Ground-state bootstrap of coupled anharmonic modes

On the whole of ℝ², with ħ = 1, H = ½(p_x² + p_y²) + V and
  V = −0.5x² + 0.5x⁴ + y⁴ − 0.1xy³.
Bound the ground energy E₀ on both sides.

Bounds, including derived ones, are rounded outwards (lower ones down, upper ones up). Widths and growth factors come from the printed numbers, and keep two significant digits.

The ground state is invariant under (x, y) → (−x, −y). The partial derivatives of V are
  V_x = 2x³ − 0.1y³ − x
  V_y = −0.3xy² + 4y³
Stationarity, ⟨[H, O]⟩ = 0, gives
  O = xp_x: ⟨p_x²⟩ = 2⟨x⁴⟩ − 0.1⟨xy³⟩ − ⟨x²⟩
  O = yp_y: ⟨p_y²⟩ = −0.3⟨xy³⟩ + 4⟨y⁴⟩
  O = xp_y − yp_x: −2⟨x³y⟩ − 0.3⟨x²y²⟩ + 4⟨xy³⟩ + 0.1⟨y⁴⟩ + ⟨xy⟩ = 0
So E₀ = ⟨ε⟩, with ε = 1.5x⁴ − 0.3xy³ + 3y⁴ − x².

Every state has ⟨O†O⟩ ≥ 0, and the ground state also has ⟨O†[H, O]⟩ ≥ 0, as O cannot lower its energy. For O = ∂_x + W, with a polynomial W, these are ⟨P⟩ ≥ 0 and ⟨N⟩ ≥ 0, where
  P = xV_x + W² − W_x, N = ½V_xx − 2WV_x + 0.5|∇W|², and likewise in the other variables.

From below:
  O = ∂_x + 0.7x: P₁ = 2x⁴ − 0.1xy³ − 0.51x² − 0.7
  O = ∂_y + 1.3y: P₂ = −0.3xy³ + 4y⁴ + 1.69y² − 1.3
  ε − 0.5P₁ − 0.5P₂ = 0.5x⁴ − 0.1xy³ + y⁴ − 0.745x² − 0.845y² + 1
This equals 0.5 + vᵀGv, where the positive pivots of G's Gaussian elimination show that it is a sum of squares:
  v = (y², xy, x², 1), G = [1, −0.05, −0.02, −0.4225; −0.05, 0.04, 0, 0; −0.02, 0, 0.5, −0.3725; −0.4225, 0, −0.3725, 0.5], pivots ≈ 1.0, 0.038, 0.50, 0.018
Hence E₀ ≥ 0.5.

From above:
  O = ∂_x + 2.3x: N₃ = −9.2x⁴ + 0.46xy³ + 7.6x² + 2.145
  O = ∂_y + 2.6y: N₄ = 1.56xy³ − 20.8y⁴ − 0.3xy + 6y² + 3.38
  −ε − 0.2N₃ − 0.2N₄ = 0.34x⁴ − 0.104xy³ + 1.16y⁴ − 0.52x² + 0.06xy − 1.2y² − 1.105
This equals −1.64 + vᵀGv:
  v = (y², xy, x², 1), G = [1.16, −0.052, −0.01, −0.6; −0.052, 0.02, 0, 0.03; −0.01, 0, 0.34, −0.26; −0.6, 0.03, −0.26, 0.535], pivots ≈ 1.2, 0.018, 0.34, 0.017
Hence E₀ ≤ 1.64.

Give weight 1 to x and y and weight 2 to each momentum. Both conditions, for all O up to a total weight, and stationarity, for products of two such O, form a semidefinite program in the moments. Its least and greatest ⟨H⟩ bound E₀, and its duals are checked exactly. The width between the bounds is relative to the zero-point energy, E₀ − min V ≈ 1.12.

constraints | free moments | lower | upper | width | seconds
⟨V⟩ with position moments only | 8 | −0.1251 | none | — | 0.01
weight 2, without ⟨O†[H, O]⟩ ≥ 0 | 7 | 0.544 | none | — | 0.02
weight 2 (8 operators) | 7 | 0.544 | 1.584 | 0.93 | 0.03
weight 3 (16 operators) | 15 | 0.9899 | 1.069 | 0.071 | 0.04
weight 4 (30 operators) | 24 | 0.996461 | 0.9985 | 0.0018 | 0.1
weight 5 (50 operators) | 39 | 0.99649777 | 0.9965032 | 4.8×10⁻⁶ | 0.4
weight 6 (80 operators) | 55 | 0.99649789 | 0.99649795 | 5.4×10⁻⁸ | 2

Trial states give E₀ ≤ 0.99682 (Hartree product) and E₀ ≤ 0.99649791 (44 oscillator states a variable). The bootstrap's upper bound passes the first at weight 5.

With constraints left out at weight 4, each bound's distance from the opposite end of the best interval, [0.99649789, 0.99649791], grows by the factor in brackets:

restriction | lower | upper
momenta appear in no product | 0.983 (×370) | 1.583 (×290)
no product of two momenta | 0.99616 (×9.2) | 0.9985 (×1.0)
no O above weight 2 mixes variables | 0.99625 (×6.7) | 1.0055 (×4.5)
⟨O†O⟩ only without momenta | 0.617 (×10000) | 1.168 (×86)
no O of weight 4 acts on y | 0.9944 (×57) | 1.030 (×17)

The same constraints bound other means. The further columns are uncertified.

mean of | certified at weight 4 | a loose optimum at weight 2, without ⟨O†[H, O]⟩ ≥ 0 | Hartree product state
x² | [0.4466, 0.4514] | 0.7337 | 0.45
y² | [0.28677, 0.28764] | 0.40 | 0.29
xy | [0.00658, 0.00732] | 0.012 | 0 within 10⁻⁴
x⁴ | [0.5179, 0.5207] | 0.5383 | 0.52
p_x² | [0.5885, 0.5902] | 0.34 | 0.59

The loose optimum has ⟨x⁴⟩/⟨x²⟩² = 1.00, as if |x| took a single value, while the true ratio is in [2.541, 2.611]. The covariance of x and y is in [0.00658, 0.00732], so they are correlated. The variance of x is at least 0.446, so the dipole sum rule makes its polarizability at least 4 × 0.446² ≥ 0.795.